Two qubits with XX coupling, and one mode with transverse coupling

With Pauli matrices X, Y, Z and an untruncated oscillator a, in units of a's quantum,
H = 0.5(Z₁ + Z₂) − 0.5X₁X₂ + a†a + 0.8(X₁ − X₂)(a + a†).
Bound the ground energy E from below, by sums of squares and by constraints on the ground state's moments.

Bounds are rounded outwards (lower ones down, upper ones up). Gaps and percentages come from the printed numbers, unless stated otherwise.

H is real and commutes with Z₁Z₂(−1)^(a†a) and the relabelling (2 → 1, 1 → 2, a → −a). A Ritz state with up to 16 quanta gives E ≤ −2.21225, which is S ≈ 1.09 below the uncoupled level at −1.118. Dropping the square A†A with A = 0.8(X₁ − X₂) + a leaves −1.28 + 0.5(Z₁ + Z₂) + 0.78X₁X₂, so E ≥ −2.5483, a gap of 0.31 S.

Any other squares A†A may be dropped too, if what remains acts on the qubits alone. Letting A combine a, a† and qubit operators of the same symmetry gives −2.2777, closing 81% of that gap. Further terms in A, the best pair first, with the runners-up in brackets:
X₁X₂a and X₁X₂a†: −2.2196, 98% closed (in their place, the pair with Z₁Z₂a would reach about −2.2594 and that with Y₁Y₂a −2.2625).
Y₁Y₂a and Y₁Y₂a†: −2.2166, 99% closed (in their place, the pair with Z₁Z₂a would reach about −2.2166 and that with (Z₁a + Z₂a) −2.2196).
(Z₁a + Z₂a) and (Z₁a† + Z₂a†): −2.2144, 99% closed (in their place, the pair with (i(X₁Y₂a + Y₁X₂a)) would reach about −2.2144 and that with Z₁Z₂a −2.2166).

Pruned and rounded, such a certificate is H = R + Σ Qᵢⱼvᵢ†vⱼ, with Q positive semidefinite and given by its lower triangle:
v = (X₁ − X₂, i(Y₁ − Y₂), X₁Z₂ − Z₁X₂, i(Y₁Z₂ − Z₁Y₂), a, a†, X₁X₂a, X₁X₂a†),
Q = [0.649; −0.108, 0.073; 0.108, −0.045, 0.073; −0.014, 0.017, −0.017, 0.006; 0.395, −0.058, 0.041, −0.003, 0.299; 0.005, −0.058, −0.041, −0.003, 0, 0.201; −0.395, 0.041, −0.058, 0.003, −0.197, 0, 0.299; −0.005, −0.041, −0.058, 0.003, 0, 0.197, 0, 0.201].
Expanding reproduces H's terms with oscillators, here up to adjoints and relabelling:
X₁a: 0.395 + 0.005 + 0.395 + 0.005 = 0.8
a†a: 0.299 + 0.201 + 0.299 + 0.201 = 1
iY₁a: 0.058 − 0.058 + 0.058 − 0.058 = 0
X₁Z₂a: 0.041 − 0.041 + 0.041 − 0.041 = 0
iY₁Z₂a: 0.003 − 0.003 + 0.003 − 0.003 = 0
X₁X₂a†a: −2·0.197 + 2·0.197 = 0
What remains is R = −2.004 + 0.236(X₁X₂ + Y₁Y₂ − Z₁Z₂), whose lowest eigenvalue gives E ≥ −2.24. This short version closes 92% of the first gap.

Allowing every A that is linear in the oscillator is the same as minimizing ⟨H⟩ over moments of degree 2 with all ⟨A†A⟩ ≥ 0, and gives −2.2144. An eigenstate also has ⟨[H, O]⟩ = 0, which that optimum violates. Of the most violated cases, these four gain most, with shares from unrounded bounds:
[H, X₁Z₂a] = −0.8Z₂ + 0.8iX₁Y₂ + iY₂a − X₁Z₂a + iY₁Z₂a + 1.6i(X₁Y₂a² + X₁Y₂a†a) has the mean −0.11. Imposed alone, it closes 1.6% of what is left.
[H, iY₁a] = −0.8Z₁ + 0.8iY₁X₂ + X₁a − iY₁a + Z₁X₂a − 1.6(Z₁a² + Z₁a†a) has the mean 0.11. Imposed alone, it closes under 1% of what is left.
[H, X₁a] = −0.8 + 0.8X₁X₂ − X₁a + iY₁a has the mean −0.0010. Imposed alone, it closes under 1% of what is left.
[H, X₁X₂a²] = 1.6(X₁a − X₂a) − 2X₁X₂a² + i(X₁Y₂a² + Y₁X₂a²) has the mean −0.12. Imposed alone, it closes under 1% of what is left.
A ground state has ⟨O†[H, O]⟩ ≥ 0 as well, since O cannot lower its energy. One case limits the fourth moment:
O = a²: ⟨1.6(X₁a†²a − X₂a†²a) + 2a†²a²⟩ ≤ 0.

In the table O runs over the products whose commutator fits the degree, and ⟨Oᵢ†[H, Oⱼ]⟩ is a positive matrix. A row keeps the bound from a subset of its constraints if that came out higher.
constraints | moments | lower bound | gap/S | time
degree 2: squares | 19 | −2.2144 | 0.0020 | 10 ms
and [H, O] | 19 | −2.2138 | 0.0014 | 20 ms
and O†[H, O] | 19 | −2.21291 | 6.1e-4 | 50 ms
degree 4: squares alone | 44 | −2.2144 | 0.0020 | 40 ms
and O†[H, O] for O = a² | 44 | −2.2143 | 0.0019 | 30 ms
and [H, O] | 44 | −2.21266 | 3.8e-4 | 40 ms
and O†[H, O] | 44 | −2.21266* | 3.8e-4 | 0.1 s
*Proved, but the solver was too inaccurate to tell whether these constraints give more.
Squares of degree 4 alone gain nothing, as their quartic terms cannot cancel. The solver's residuals are bounded with the ground state's ‖aᵏψ‖ ≤ 1.6ᵏ, which follows from taking those powers for O. Maximizing ⟨H⟩ under the last row's constraints gives E ≤ −2.2057 with no trial state.

With ⟨H⟩ held below the Ritz bound, the sixth row encloses these moments of the equal mixture of ground states:
moment | first row's optimum (uncertified) | proved
⟨Z₁⟩ | −0.310 | [−0.32, −0.30]
⟨X₁X₂⟩ | −0.894 | [−0.89, −0.87]
⟨X₁a⟩ | −1.440 | [−1.44, −1.41]
⟨a²⟩ | 2.305 | [2.26, 2.30]
⟨a†a⟩ | 2.259 | [2.20, 2.25]